Bosons with pair hopping on the chain at filling 1

Each site of the infinite chain holds any number of bosons, n = b†b. A site has 2 neighbours.
H = −Σ_⟨ij⟩ K_ij + Σ u_i, with K_ij = b_i†b_j + 2b_i†²b_j² + h.c. and u = 10n(n − 1).
Bound e, the lowest energy per site at mean density ⟨n⟩ = 1.

Bounds and percentage ranges are rounded outwards (lower ends down, upper ends up). Gaps and other percentages come from the printed numbers.

Anderson's bound writes H as a sum of overlapping cluster Hamiltonians h, each at least its lowest level. A chemical potential handles the density: replacing u by v = u − n shifts e by −1. Each h conserves N = Σ n, so small N can be diagonalized (levels at or near the minimum are rounded down, to certified floors). For the tail of large N, h is bounded by a sum of one-site floors, since K_ij ≤ κ_i + κ_j with κ = −n + 2n².
A bond has h = −K₁₂ + ½(v₁ + v₂). On |1, 1⟩, |2, 0⟩ (symmetrized) it is [−1, −2; −2, 5]. For N = 0…2 the lowest levels are 0, −1.5, −1.60556. For whole n the floor is 3n² − 4.5n ≥ 5n − 7 on each end, so h ≥ 5N − 14, which is at least 1 from N = 3 on. So e ≥ 1 − 1.60556 ≥ −0.6056.

For the star of bonds around a site, let h be 0.76u − 5.54n at the centre, plus the mean of 0.24u + 0.06n − K over its 2 neighbours. For N = 0…8 the lowest levels are 0, −5.6284, −5.8268, −5.82698, −4.5081, −2.8235, −0.5039, 2.3869, 5.9063. For whole n the floor is 5.6n² − 12.14n ≥ n − 7.54 on the centre and 0.2n² − 0.67n ≥ n − 3.48 on each of 2 tips, so h ≥ N − 14.5, which is at least −5.5 from N = 9 on. The stars add up to H with u replaced by u − 5.48n, so e ≥ 5.48 − 5.82698 ≥ −0.3470.

Trial states bound e from above. The best Gutzwiller product of one-site states that was found has n = 1. On-site energy 0 and hopping 0 give e ≤ 0.0000. Products of clusters of 2 sites, holding 1/2 of the bonds, give −0.1231. A pair gas starts from n = 1 everywhere, with energy 0. Exciting a bond to (|2, 0⟩ + |0, 2⟩)/√2 costs Δ = 20, with matrix element τ = 2. Let ψ be the square root of a distribution that excites disjoint bonds with weight y² each, y = 0.097. As ψ ≥ 0 and no off-diagonal element of H is positive, other hops can be dropped, and a bond that is excited with probability w adds at most w(Δ − 2τ/y). The monomer–dimer recursion gives w ≥ 0.009151. With 1 bond per site that adds at most −0.1943, so e ≤ −0.1943. Matrix-product states of bond dimension 2, 4, 8 and 12 give −0.1184, −0.2572, −0.2646 and −0.2646.

In the table, a cluster's bonds first have equal weights within a class, each with its share of its ends. Then each u, n and bond gets its own weight. The chemical potential is optimized for every entry. Sectors up to the listed N are certified one by one, on symmetric states, which hold the lowest level by Perron–Frobenius. An asterisk means that the tail's floor is reached, so a higher N could do better. The stars worked out above go to a higher N than their row, and prove more. Gaps from the reweighted bounds to −0.2646 are relative to T = 0.635, the size of the hopping energy in the matrix-product state.
clusters | sites | N ≤ | states in the largest sector | e ≥ (equal) | e ≥ (reweighted) | gap | seconds
bonds | 2 | 24 | 13 | −0.6056 | −0.6056 | 54% | 0.2
stars | 3 | 7 | 20 | −0.3914 | −0.3471* | 13% | 0.2
4 consecutive sites | 4 | 16 | 489 | −0.3432 | −0.2927* | 4.4% | 1
5 consecutive sites | 5 | 19 | 4455 | −0.3229 | −0.2785* | 2.2% | 4
6 consecutive sites | 6 | 23 | 49140 | −0.3112 | −0.2724* | 1.2% | 50
7 consecutive sites | 7 | 19 | 88660 | −0.3035 | −0.2700* | 0.85% | 110
8 consecutive sites | 8 | 17 | 173052 | −0.2980 | −0.2694* | 0.76% | 260

For the 8 consecutive sites, leaving the weights of n, of u or of the bonds unoptimized gives −0.2807, −0.2923 or −0.2849. With all weights free, also making equivalent sites agree on every P(n) up to n = 4 gives −0.2659. Thus −0.2659 ≤ e ≤ −0.2646, and the Gutzwiller bound is too high by 41% to 42% of T.

With the hopping scaled by s, using reweighted 5 consecutive sites (the Gutzwiller bound stays at 0):
s | e ≥
1/4 | −0.0133
1/2 | −0.0572
3/4 | −0.1403 (limited by the tail)
5/4 | −0.5042 (limited by the tail)
As e is concave in s, the true hopping energy at s = 1 is at least (−0.5042 + 0.2646)/0.25 = −0.9584 and at most (−0.2646 + 0.1403)/0.25 = −0.4972.